The four lowest ⁵S° levels of Fe²²⁺, by Lehmann's method

Fe²²⁺ has four electrons around a clamped point nucleus of charge Z = 26. In the continuum, H = Σᵢ(pᵢ²/2 − 26/rᵢ) + Σᵢ<ⱼ 1/rᵢⱼ hartree. The sector ⁵S° has spin 2, L = 0 and odd parity, with multiplets at E₁ ≤ E₂ ≤ …. Enclose E₁, E₂, E₃ and E₄.

Bounds and ranges are rounded outwards (lower ends down, upper ends up), with c and η rounded up. Gaps and the last table's ranges come from the printed numbers.

For a large nuclear charge Z, first-order perturbation theory gives:
order as Z → ∞ | configuration | energy | at Z = 26
1 | 1s2p³ | −(7/8)Z² + 1.1694Z | −561.10
2 | 1s2p²3p | −(29/36)Z² + 0.9126Z | −520.83
3 | 1s2p²4p | −(25/32)Z² + 0.7870Z | −507.66
4 | 1s2p²5p | −(77/100)Z² + 0.7272Z | −501.61
5 | 1s2p²6p | −(55/72)Z² + 0.6941Z | −498.34

Lehmann's method needs a proved count of the ⁵S° levels below some ρ. Bazley's inequality 1/r₁₂ ≥ P(P r₁₂ P)⁻¹P gives solvable Hamiltonians below H, where P projects on pairs from a set of hydrogenic and compact Slater-type orbitals. All omitted orbitals of each l are lowered to the first of them (marked ≥) and feel no repulsion, so the lowest state that uses one is infinitely degenerate, and caps every bound.
orbitals | states | cap (core + omitted orbitals) | E₁ ≥ | E₂ ≥ | E₃ ≥ | E₄ ≥ | E₅ ≥
no repulsion | – | – | −591.5 | −544.556 | −528.125 | −520.52 | −516.389
1s, 2p–6p | 35 | ⁴Pᵉ + ≥7p at −499.897 | −564.888 | −523.912 | −510.308 | −504.064 | −500.713
1s, 2p–7p + 5 compact | 560 | ⁴Pᵉ + ≥8p at −496.791 | −562.293 | −521.915 | −508.519 | −502.382 | −499.081
1s, 2p–7p + 25 compact | 22140 | ⁴Pᵉ + ≥8p at −496.624 | −561.966 | −521.540 | −508.241 | −502.115 | −498.816
1s, 2p–11p + 25 compact | 36076 | ⁴Pᵉ + ≥12p at −493.690 | −561.966 | −521.540 | −508.240 | −502.112 | −498.802

From above, 550 Gaussians exp(−Σ aᵢⱼ rᵢ·rⱼ) times u·(v × w), with u, v and w linear in the rᵢ, projected on ⁵S°, give E₁ ≤ −561.90724, E₂ ≤ −521.4959, E₃ ≤ −508.1894 and E₄ ≤ −502.0692. E₁ and E₂ are at least 40 apart; E₂ and E₃ are at least 13 apart; E₃ and E₄ are at least 6.0 apart; E₄ and E₅ are at least 3.2 apart. So exactly four levels lie below ρ = −498.802.

If (H − x)(H − ρ)/(H + c) is negative on a j-dimensional trial space, with H + c > 0, at least j levels lie between x and ρ. For normalized Ritz vectors ψᵢ with values Uᵢ, the inverse is needed only on Rᵢ = (H − Uᵢ)ψᵢ, and only from above (Goerisch). Split H into kinetic and potential energy, T + V. In this sector H ≥ −561.966, so a dilation gives 0.75T + V ≥ −561.966/0.75. Hence H + c ≥ 0.25(T + 40) for c = 760 ≥ 0.25 × 40 + 561.966/0.75. Heat kernels then give a matrix η ≥ ⟨Rᵢ,(T + 40)⁻¹Rⱼ⟩. As (ρ + c)/0.25 ≤ 1050, level i loses about 1050ηᵢᵢ/(ρ − Uᵢ) while that is well below the spacings. Otherwise a higher vector's loss can drag down the levels beneath it. The proved bounds solve the whole 4×4 problem, in ball arithmetic.
30 Gaussians (9.9 s):
  U₁ = −561.213, ‖R₁‖² = 53100, η₁₁ = 0.538, proved E₁ ≥ −663
  U₂ = −520.325, ‖R₂‖² = 55700, η₂₂ = 0.820, proved E₂ ≥ −583.0
  U₃ = −506.976, ‖R₃‖² = 55900, η₃₃ = 0.851, proved E₃ ≥ −569.9
  U₄ = −500.860, ‖R₄‖² = 55800, η₄₄ = 0.841, proved E₄ ≥ −554.5
90 Gaussians (58 s):
  U₁ = −561.880, ‖R₁‖² = 14500, η₁₁ = 0.0245, proved E₁ ≥ −562.286
  U₂ = −521.448, ‖R₂‖² = 15100, η₂₂ = 0.0383, proved E₂ ≥ −523.22
  U₃ = −508.142, ‖R₃‖² = 14500, η₃₃ = 0.0345, proved E₃ ≥ −513.40
  U₄ = −502.020, ‖R₄‖² = 14100, η₄₄ = 0.0352, proved E₄ ≥ −511.46
250 Gaussians (410 s):
  U₁ = −561.9061, ‖R₁‖² = 4250, loss ≈ 1050 × 0.00122/63.1 = 0.020, proved E₁ ≥ −561.9264
  U₂ = −521.4941, ‖R₂‖² = 4600, loss ≈ 1050 × 0.00198/22.7 = 0.092, proved E₂ ≥ −521.5849
  U₃ = −508.187, ‖R₃‖² = 4610, loss ≈ 1050 × 0.00215/9.39 = 0.24, proved E₃ ≥ −508.427
  U₄ = −502.066, ‖R₄‖² = 4640, loss ≈ 1050 × 0.00251/3.26 = 0.81, proved E₄ ≥ −502.866
550 Gaussians (1900 s):
  U₁ = −561.90724, ‖R₁‖² = 1550, loss ≈ 1050 × 1.27×10⁻⁴/63.1 = 0.0021, proved E₁ ≥ −561.90935
  U₂ = −521.4959, ‖R₂‖² = 1570, loss ≈ 1050 × 2.28×10⁻⁴/22.7 = 0.011, proved E₂ ≥ −521.5065
  U₃ = −508.1894, ‖R₃‖² = 1510, loss ≈ 1050 × 2.57×10⁻⁴/9.39 = 0.029, proved E₃ ≥ −508.2180
  U₄ = −502.0692, ‖R₄‖² = 1500, loss ≈ 1050 × 3.07×10⁻⁴/3.27 = 0.099, proved E₄ ≥ −502.1671

Lower bounds with 550 Gaussians, and gaps relative to binding energies of about 70.6, 30.2, 16.9 and 10.8:
method | E₁ | E₂ | E₃ | E₄
comparison Hamiltonian | −561.966 (0.083%) | −521.540 (0.15%) | −508.240 (0.30%) | −502.112 (0.40%)
Lehmann without the weight 1/(H + c) | −960 (564%) | −670 (492%) | −591.9 (495%) | −584.9 (767%)
one vector, ρ = the next comparison level | −561.91022 (0.0042%) | −521.5133 (0.058%) | −508.2330 (0.26%) | −502.1671 (0.91%)
one vector, ρ = the bound just proved for the level above | −561.91022 (0.0042%) | −521.5133 (0.058%) | −508.2334 (0.26%) | −502.1671 (0.91%)
all four vectors together | −561.90935 (0.0030%) | −521.5065 (0.035%) | −508.2180 (0.17%) | −502.1671 (0.91%)
For E₁, moving ρ from −521.540 to −498.802 by including the higher vectors narrows the gap by a factor of 1.4.

Only a core of unnatural parity couples with a free electron to S°. The ⁵S° continuum starts at the lowest ⁴Pᵉ level of Fe²³⁺, which a separate calculation puts in [−491.3111, −491.3108]. The best enclosures follow, with each binding energy also written as 264.5/ν². The last two columns are the trial states', and uncertified.
i | Eᵢ | Eᵢ − E₁ | binding | ν | ⟨Σrᵢ⟩ | repulsion
1 | [−561.90935, −561.90724] | 0 | [70.5961, 70.5986] | [1.935596, 1.935631] | 0.671 | 28.77
2 | [−521.5065, −521.4959] | [40.400, 40.414] | [30.184, 30.196] | [2.95963, 2.96023] | 0.990 | 22.38
3 | [−508.2180, −508.1894] | [53.689, 53.720] | [16.878, 16.908] | [3.9551, 3.9587] | 1.44 | 19.40
4 | [−502.112, −502.0692] | [59.795, 59.841] | [10.758, 10.802] | [4.948, 4.959] | 2.02 | 17.99